One electron on the bare nuclei of C₆H₇NS (SMILES CSc1ccccn1)

The 15 nuclei of C₆H₇NS are fixed by this idealized Z-matrix, in bohr and degrees:
C1
S2 C1 3.42
C3 S2 3.37 C1 100.5
C4 C3 2.63 S2 118.5 C1 180
C5 C4 2.63 C3 119 S2 180
C6 C5 2.62 C4 119 C3 0
C7 C6 2.62 C5 118 C4 0
N8 C7 2.55 C6 124 C5 0
H9 C1 2.07 S2 111 C3 61
H10 C1 2.07 S2 109 C3 180
H11 C1 2.07 S2 111 C3 −61
H12 C4 2.05 C3 121 S2 0
H13 C5 2.05 C4 120.5 C3 180
H14 C6 2.05 C5 121 C4 180
H15 C7 2.05 C6 121 C5 180
One nonrelativistic electron in ℝ³ has H = −½Δ − Σ Zᵢ/rᵢ in atomic units. We enclose the deepest levels of this ion, C₆H₇NS⁶⁵⁺.

Bounds are rounded outwards (lower ones down, upper ones up). Percentages come from the printed numbers.

Near a nucleus Z, the other 14 attract by Φ + U₁ + U₂ + …, where the multipole Uₗ has the angular mean square (Mₗrˡ)²/(2l+1), so M₁ is the field. Its 1s level should be near e = −Z²/2 − Φ. Distances are shown rounded, but all sums use them unrounded.
S2: Φ = 6/3.42 + 6/3.37 + 6/5.17 + 6/7.62 + 6/8.55 + 6/7.46 + 7/5.10 + 2×1/4.59 + 1/4.54 + 1/5.43 + 1/9.24 + 1/10.6 + 1/8.99 ≈ 9.517, so e ≈ −137.517. The fields, 0.53 from C3, 0.51 from C1, 0.27 from N8, 0.22 from C4 and 10 more, combine to M₁ = 1.34; M₂ = 0.255 and M₃ = 0.083.

Cutting space into disjoint balls and their exterior, with Neumann conditions, lowers every level. For a nucleus alone in a ball of radius d, the slopes of hydrogen's regular s and p solutions at Zd give floors, in units of Z²: S (d = 0.9) has its first two levels above −0.501×256 and −0.127×256; N (d = 0.7) has no level under −0.508×49; C (d = 0.7) has no level under −0.522×36; H (d = 0.6) has no level under −2.557. In S2's ball the others attract by at most Σ Z/(distance − 0.9) ≈ 6/2.52 + 6/2.47 + 6/4.27 + 6/6.72 + 6/7.65 + 6/6.56 + 7/4.20 + 2×1/3.69 + 1/3.64 + 1/4.53 + 1/8.34 + 1/9.69 + 1/8.09, which rounds up to 11.9. The exterior's potential is harmonic, so it is lowest on some ball's surface. For each ball, here are that attraction, the floors under its first two levels, and the floor under the potential on its surface.
ball | others | first | second | surface
C1 | 14.4 | −33.2 | – | −23.0
S2 | 11.9 | −140.2 | −44.5 | −29.7
C3 | 20.2 | −39.0 | – | −28.8
C4 | 17.2 | −36.0 | – | −25.8
C5 | 15.8 | −34.6 | – | −24.4
C6 | 15.5 | −34.3 | – | −24.1
C7 | 16.5 | −35.3 | – | −25.1
N8 | 17.3 | −42.2 | – | −27.3
H12 (the worst H) | 15.7 | −18.3 | – | −17.4
So at most one level lies under ρ = −44.5, set by S2's second level, and the ground energy is at least −140.2, against −2178 for the united atom. The balls tried give no ρ a full hartree above the 1s levels of C and N, so those aren't enclosed.

With that count, Temple's lower bound lies about σ²/(−44.5 − e) under the energy of a trial function with variance σ². A plain 1s has σ² ≈ M₁²/Z² + 9M₂²/2Z⁴ + 45M₃²/Z⁶. The factor 1 + Σ Uₗ(1/(lZ²) + r/((l+1)Z)), over l ≤ L, cancels those multipoles and gains about 9M₁²/4Z⁴ + 15M₂²/2Z⁶ + 525M₃²/8Z⁸.
S2: σ² ≈ 1.34²/256 + 0.255²/14564 + 0.083²/372827 ≈ 0.0070, and with every remainder bounded it is at most 0.0071, costing 0.0071/93.0 = 7.6×10⁻⁵. Polarizing gains 6.2×10⁻⁵ + 2.9×10⁻⁸ + 1.1×10⁻¹⁰, and leaves σ² ≤ 4.8×10⁻⁶, 4.8×10⁻⁸, 2.8×10⁻⁸ for L = 1, 2, 3.

Temple's and Ritz's bounds take 0.1 s of interval arithmetic. The table has the level's enclosure without polarization, its widths before rounding as L grows, and the best enclosure.
level | near | L=0 | widths at L=1, 2, 3 | best | width/Φ
1 | S2 | [−137.516886, −137.516809] | 5×10⁻⁸, 5×10⁻¹⁰, 3×10⁻¹⁰ | [−137.516871459, −137.516871458] | 1×10⁻⁸%

To more digits S2's e is in [−137.5168096, −137.5168095], so level 1 lies between 6.18×10⁻⁵ and 6.20×10⁻⁵ below it. The balls' −140.2 was 2.0% too low.